Ground-state bootstrap of two capacitively coupled Josephson junctions

Superconducting islands 1 and 2 and the ground, 0, are joined by the junctions 1–0 (area 0.5) and 2–0. A junction of the default area, 1, has capacitance C and Josephson energy 15, in units of e²/2C. A further capacitance 2C joins 1–2. H = 4nᵀc⁻¹n + V, where c is the capacitance matrix in units of C, nⱼ = −i ∂/∂φⱼ counts Cooper pairs, with no cut-off, and
  V = −7.5 cos φ₁ − 15 cos φ₂.
Bound the ground energy E₀ on both sides.

Bounds, including derived ones, are rounded outwards (lower ones down, upper ones up). Gaps and growth factors come from the printed numbers.

Here c = [2.5, −2; −2, 3], so the charging energy is (24n₁² + 32n₁n₂ + 20n₂²)/7. The ground state is invariant under (φ₁, φ₂) → (−φ₁, −φ₂). For an angle θ, write i[H, θ] = 2κm with [θ, m] = i, and V′ = i[m, V]. The stationarity of m sin tθ is the recursion 2κt⟨m cos tθ m⟩ = ⟨V′ sin tθ⟩ − ½κt³⟨cos tθ⟩. For instance, at t = 1:
  θ = φ₁: κ = 24/7, m = (3n₁ + 2n₂)/3, V′ = 7.5 sin φ₁ + 10 sin φ₂
    ⟨m cos θ m⟩ = (105 − 48⟨cos φ₁⟩ − 105⟨cos 2φ₁⟩ − 140⟨cos(φ₁ + φ₂)⟩ + 140⟨cos(φ₁ − φ₂)⟩)/192
  θ = φ₂: κ = 20/7, m = 0.8n₁ + n₂, V′ = 6 sin φ₁ + 15 sin φ₂
    ⟨m cos θ m⟩ = (105 − 20⟨cos φ₂⟩ − 42⟨cos(φ₁ + φ₂)⟩ + 42⟨cos(φ₁ − φ₂)⟩ − 105⟨cos 2φ₂⟩)/80

For a real periodic F, H is the local energy ε = (H exp F)/exp F plus a positive form in the operators ∂ⱼ − ∂ⱼF. Take
  F = 0.7 cos φ₁ + 1.2 cos φ₂
  ∂₁F = −0.7 sin φ₁
  ∂₂F = −1.2 sin φ₂
  ε = (−1014 − 1785 cos φ₁ − 4050 cos φ₂ + 294 cos 2φ₁ + 672 cos(φ₁ + φ₂) − 672 cos(φ₁ − φ₂) + 720 cos 2φ₂)/350
A sum of squares proves ε ≥ −16.9, so E₀ ≥ −16.9. With more harmonics,
  F = 0.83 cos φ₁ + 1.7 cos φ₂ − 0.04 cos 2φ₁ − 0.02 cos(φ₁ + φ₂) + 0.63 cos(φ₁ − φ₂) − 0.09 cos 2φ₂
  ε = (−199821 − 170232 cos φ₁ − 341996 cos φ₂ + 21882 cos 2φ₁ + 109564 cos(φ₁ + φ₂) − 76048 cos(φ₁ − φ₂) + 108752 cos 2φ₂ − 7968 cos 3φ₁ − 14200 cos(2φ₁ + φ₂) + 31796 cos(2φ₁ − φ₂) − 18072 cos(φ₁ + 2φ₂) + 33372 cos(φ₁ − 2φ₂) − 30600 cos 3φ₂ + 384 cos 4φ₁ + 320 cos(3φ₁ + φ₂) − 2016 cos(3φ₁ − φ₂) + 1228 cos(2φ₁ + 2φ₂) + 10755 cos(2φ₁ − 2φ₂) + 648 cos(φ₁ + 3φ₂) − 2268 cos(φ₁ − 3φ₂) + 1620 cos 4φ₂)/35000
Now ε ≥ −15.55, so E₀ ≥ −15.55.

At level L, an operator O combines products of up to L of V's exponentials, and of up to L − 1 with one nⱼ. Every state has ⟨O†O⟩ ≥ 0, and the ground state is stationary and has ⟨O†[H, O]⟩ ≥ 0 too. The least and greatest ⟨H⟩ that they allow bound E₀, by exactly checked semidefinite duals. The gap is from the lower bound to the best trial energy, relative to the zero-point energy, E₀ − min V ≈ 7.20.

L | operators | lower, from ⟨O†O⟩ alone | lower | upper | gap | seconds
1 | 7 | −15.91 | −15.81 | none | 0.071 | 0.06
2 | 23 | −15.328 | −15.3066 | −13.26 | 0.0013 | 0.2
3 | 51 | −15.3020 | −15.29799 | −15.208 | 6.7×10⁻⁵ | 1
4 | 91 | −15.2989 | −15.297559 | −15.276 | 7.1×10⁻⁶ | 7

Trial states give E₀ ≤ −14.70 (a product state) and E₀ ≤ −15.297508 (all |nⱼ| ≤ 15). With constraints left out at level 2:

restriction | lower | distance from the best trial energy grows by
no exponential multiplies an nⱼ | −15.393 | ×11
only multiples of one term's angle | −15.311 | ×1.5
⟨O†[H, O]⟩ ≥ 0 only at level 1, stationarity kept | −15.326 | ×3.1
no product of two exponentials | −15.348 | ×5.6
no new operator uses φ₂ | −15.50 | ×22

The constraints bound other means too. The last two columns are uncertified.

mean of | certified at level 2, with ⟨H⟩ ≤ the trial energy | an optimum of ⟨O†O⟩ ≥ 0 at level 1 | product state
cos φ₁ | [0.7831, 0.7886] | 0.79 | 0.76
cos φ₂ | [0.8535, 0.8551] | 0.85 | 0.85
n₁² | [0.621, 0.647] | 0.51 | 0.44
n₁n₂ | [−0.347, −0.326] | −0.28 | 0 within 10⁻⁴
n₂² | [0.964, 0.984] | 0.83 | 0.74

O = −sin φ₁ + 0.9 sin φ₂ has zero mean, ⟨O[H, O]⟩ ≤ 1.36 and ⟨O²⟩ ≥ 0.291, so E₁ − E₀ ≤ 4.674 (diagonalization gives 3.704). The harmonic approximation min V + ½Σω, with min V ≈ −22.5 and ω ≈ 4.14, 10.95, gives −14.955, which is provably too high.